Frustrating spins 1 on an 8-site fragment of the triangular lattice

All 8 sites have spin s = 1. H = Σ J Sᵢ·Sⱼ over 11 bonds:
J = 1 on 1–3, 2–5, 3–4, 3–6, 4–5, 5–7, 6–8, 7–8
J = x on 4–6, 4–7, 6–7
As x rises from 0, bound the first point x* at which the ground state's total spin changes.

Bounds are rounded outwards (lower ones down, upper ones up), and the intercepts and slopes of the states' lines are rounded up. Percentages come from the printed bounds.

Write H = A + xB. For x ≤ 0, Lieb–Mattis applies to the sublattices {1,2,4,6,7} and {3,5,8}, of spins 5×1 = 5 and 3×1 = 3, so S = 2. Let E be the lowest energy with S = 2, and F that of the other 8 sectors. Certified diagonalization (<0.1 s) gives, at x = 0:
S | multiplets | energy ≥ | slope ⟨B⟩ ≤
0 | 91 | −9.219 | 2.155
1 | 232 | −9.969 | 2.472
2 | 280 | −10.598 | 2.659
3 | 238 | −9.105 | 2.664
4 | 154 | −6.935 | 2.694
5 | 76 | −4.085 | 2.827
The 3 sectors left out have energy ≥ −0.672.

Split B into solvable pieces, with S(…) summing spins:
  0.5 S(4,6,7)² ≥ 0
Subtract the squares' s(s+1) terms, 1.5×2 = 3. So B ≥ −3. By Weyl, F ≥ −9.969 − 3x while E's state at x = 0 gives E ≤ −10.597 + 2.659x, so x* ≥ 0.628/5.659 ≥ 0.110.

E and F are concave, so they lie above their chords and below their states' lines ⟨A⟩ + x⟨B⟩. The spin holds while one of E's lines is under F's chords, and has changed once one of F's lines is under E's chords. A coarse scan first finds the spin changed at x = 1, so start there.
x = 1: E ≥ −9.029 with line −7.363 − 1.664x, and F ≥ −9.696 (S = 0) with line −7.74 − 1.954x.
  −10.597 + 2.659x minus F's chord is −0.628 at 0 and 1.758 at 1, so x* ≥ 1×0.628/2.386 ≥ 0.26.
  −7.74 − 1.954x minus E's chord is 2.858 at 0 and −0.665 at 1, so x* ≤ 1×2.858/3.523 ≤ 0.82.
x = 0.5: E ≥ −9.355 with line −10.462 + 2.217x, and F ≥ −9.139 (S = 1) with line −9.176 + 0.076x.
  [0, 0.5] is safe: at worst, at 0.5, −9.353 < −9.139.
  −10.462 + 2.217x minus F's chord is −0.2145 at 0.5 and 1.451 at 1, so x* ≥ 0.5 + 0.5×0.2145/1.6655 ≥ 0.56.
  −7.74 − 1.954x minus E's chord is 0.638 at 0.5 and −0.665 at 1, so x* ≤ 0.5 + 0.5×0.638/1.303 ≤ 0.75.
x = 0.7: E ≥ −8.964 with line −10.044 + 1.544x, and F ≥ −9.248 (S = 1) with line −8.523 − 1.034x.
  −10.462 + 2.217x minus F's chord is −0.2145 at 0.5 and 0.3379 at 0.7, so x* ≥ 0.5 + 0.2×0.2145/0.5524 ≥ 0.577.
  −8.523 − 1.034x minus E's chord is 0.315 at 0.5 and −0.2828 at 0.7, so x* ≤ 0.5 + 0.2×0.315/0.5978 ≤ 0.606.
x = 0.59: E ≥ −9.1631 with line −10.3514 + 2.0142x, and F ≥ −9.1602 (S = 1) with line −8.8536 − 0.5195x.
  [0.5, 0.59] is safe: at worst, at 0.59, −9.163 < −9.161.
  −10.3514 + 2.0142x minus F's chord is −0.002822 at 0.59 and 0.30654 at 0.7, so x* ≥ 0.59 + 0.11×0.002822/0.309362 ≥ 0.5910.
  −8.8536 − 0.5195x minus E's chord is 0.002995 at 0.59 and −0.25325 at 0.7, so x* ≤ 0.59 + 0.11×0.002995/0.256245 ≤ 0.5913.

So 0.5910 ≤ x* ≤ 0.5913. The width is 0.051% of the lower end, and Weyl's bound reached 19% of that end. To first order in x, S = 0 would cross at (−9.219 + 10.598)/(2.659 − 2.155) ≈ 2.74. Classical spins start to cant near 0.500. Further diagonalization finds a ground state with S = 1 at x = 0.593; S = 0 at x = 1; S = 1 at x = 1.5, 2, 3, 5 and 10.